A rank-one comparison for the transverse-field Ising model on an open chain of four sites

Each site has a spin ½ with Pauli matrices X, Y, Z, and a string is a product of these. Enclose the lowest eigenvalue E₀ of
  (a) H = Z₁Z₂ − Z₂Z₃ − Z₃Z₄ − 3X₁ − 2X₂ − 3X₃ − 3X₄
  (b) H = Z₁Z₂ + 2Z₂Z₃ + Z₃Z₄ − 5X₁ − 4X₂ − 4X₃ − 5X₄
  (c) H = −2Z₁Z₂ − 2Z₂Z₃ − Z₃Z₄ − 3X₁ − 3X₂ − 4X₃ − 4X₄

Bounds, including intermediate ones, are rounded outwards (lower ones down, upper ones up). Percentages come from the rounded numbers as printed.

(a) Write H = T + V, with T the field. Flipping all spins changes neither. In the Z basis and in binary order from all up, with the first spin kept up, V = −1, 1, 3, 1, −1, 1, −1, −3. Adding the two minima gives E₀ ≥ −11 − 3 = −14.

By Perron–Frobenius the ground state is even under that flip, and an even excitation of T's ground state φ reverses at least two X's. In the even sector, T's lowest level is −11 and its next is Δ = 2(2 + 3) = 10 higher, so there T ≥ −1 − 10|φ⟩⟨φ|. With D = V + 10.31, this gives H + 11.31 ≥ D − Δ|φ⟩⟨φ|. As D is positive, the right side is nonnegative just when ⟨φ|D⁻¹|φ⟩ ≤ 1/Δ, and φ weights all configurations equally. Counting equal values of V together, 8⟨φ|D⁻¹|φ⟩ is
  1/7.31 + 3/9.31 + 3/11.31 + 1/13.31 ≤ 0.7995 ≤ 8/10,
which proves E₀ ≥ −11.31.

For an upper bound, start from the state with X₁ = X₂ = X₃ = X₄ = 1. With c = cos θ and s = sin θ, U = exp(iθG/2) has U†PU = cP + i·sPG if P anticommutes with G. Apply U in turn for
  G = Y₂Z₃, c₁ = 40/41, s₁ = 9/41
  G = Y₁Z₂, c₂ = 40/41, s₂ = −9/41
  G = Z₃Y₄, c₃ = 40/41, s₃ = 9/41
Only products of the fixed strings have nonzero means in the starting state, so ⟨Z₁Z₂⟩ = s₂ = −9/41, ⟨Z₂Z₃⟩ = s₁ = 9/41, ⟨Z₃Z₄⟩ = s₃ = 9/41, ⟨X₁⟩ = c₂ = 40/41, ⟨X₂⟩ = c₁c₂ = 1600/1681, ⟨X₃⟩ = c₁c₃ = 1600/1681, ⟨X₄⟩ = c₃ = 40/41. This gives ⟨H⟩ = −9/41 − 9/41 − 9/41 − 3·(40/41) − 2·(1600/1681) − 3·(1600/1681) − 3·(40/41) ≤ −11.2712.

Hence −11.31 ≤ E₀ ≤ −11.2712, a gap of 14% of the trial energy's depth below the lowest level of the field alone (at −11). Numerically (uncertified) E₀ ≈ −11.2839, so the lower bound has 67% of the slack.

(b) Now V = 4, 2, −2, 0, −2, −4, 0, 2. Adding the two minima gives E₀ ≥ −18 − 4 = −22.

In the even sector, T's lowest level is −18 and its next is Δ = 2(4 + 4) = 16 higher, so there T ≥ −2 − 16|φ⟩⟨φ|. With D = V + 16.38, this gives H + 18.38 ≥ D − Δ|φ⟩⟨φ|. Then 8⟨φ|D⁻¹|φ⟩ is
  1/12.38 + 2/14.38 + 2/16.38 + 2/18.38 + 1/20.38 ≤ 0.4999 ≤ 8/16,
which proves E₀ ≥ −18.38.

For an upper bound, take these blocks side by side (unnormalized, with Z = 1 on ↑):
  5|↑↑↑⟩ + 6|↑↑↓⟩ + 7|↑↓↑⟩ + 5|↑↓↓⟩ + 5|↓↑↑⟩ + 7|↓↑↓⟩ + 6|↓↓↑⟩ + 5|↓↓↓⟩ on sites 1, 2 and 3, with ⟨X₁⟩ = 134/135, ⟨X₂⟩ = ⟨X₃⟩ = 26/27, ⟨Z₃⟩ = 0, ⟨Z₁Z₂⟩ = −13/135, ⟨Z₂Z₃⟩ = −7/27
  |↑⟩ + |↓⟩ on site 4, with ⟨X₄⟩ = 1, ⟨Z₄⟩ = 0
A term's mean is the product of its parts' means in the blocks. This gives ⟨H⟩ = −13/135 + 2·(−7/27) − 5·(134/135) − 4·(26/27) − 4·(26/27) − 5 = −2468/135 ≤ −18.2814.

Hence −18.38 ≤ E₀ ≤ −18.2814, a gap of 35% of the trial energy's depth below the lowest level of the field alone (at −18). Numerically E₀ ≈ −18.3598, so the upper bound has 80% of the slack.

(c) Now V = −5, −3, 1, −1, 3, 5, 1, −1. Adding the two minima gives E₀ ≥ −14 − 5 = −19.

In the even sector, T's lowest level is −14 and its next is Δ = 2(3 + 3) = 12 higher, so there T ≥ −2 − 12|φ⟩⟨φ|. With D = V + 12.76, this gives H + 14.76 ≥ D − Δ|φ⟩⟨φ|. Then 8⟨φ|D⁻¹|φ⟩ is
  1/7.76 + 1/9.76 + 2/11.76 + 2/13.76 + 1/15.76 + 1/17.76 ≤ 0.6665 ≤ 8/12,
which proves E₀ ≥ −14.76.

For an upper bound, take these blocks side by side:
  7|↑↑↑⟩ + 5|↑↑↓⟩ + 4|↑↓↑⟩ + 5|↑↓↓⟩ + 5|↓↑↑⟩ + 4|↓↑↓⟩ + 5|↓↓↑⟩ + 7|↓↓↓⟩ on sites 1, 2 and 3, with ⟨X₁⟩ = ⟨X₃⟩ = 22/23, ⟨X₂⟩ = 106/115, ⟨Z₃⟩ = 0, ⟨Z₁Z₂⟩ = ⟨Z₂Z₃⟩ = 33/115
  |↑⟩ + |↓⟩ on site 4, with ⟨X₄⟩ = 1, ⟨Z₄⟩ = 0
This gives ⟨H⟩ = −2·(33/115) − 2·(33/115) − 3·(22/23) − 3·(106/115) − 4·(22/23) − 4 = −336/23 ≤ −14.6086.

Hence −14.76 ≤ E₀ ≤ −14.6086, a gap of 25% of the trial energy's depth below the lowest level of the field alone (at −14). Numerically E₀ ≈ −14.6808, so the lower bound has 52% of the slack.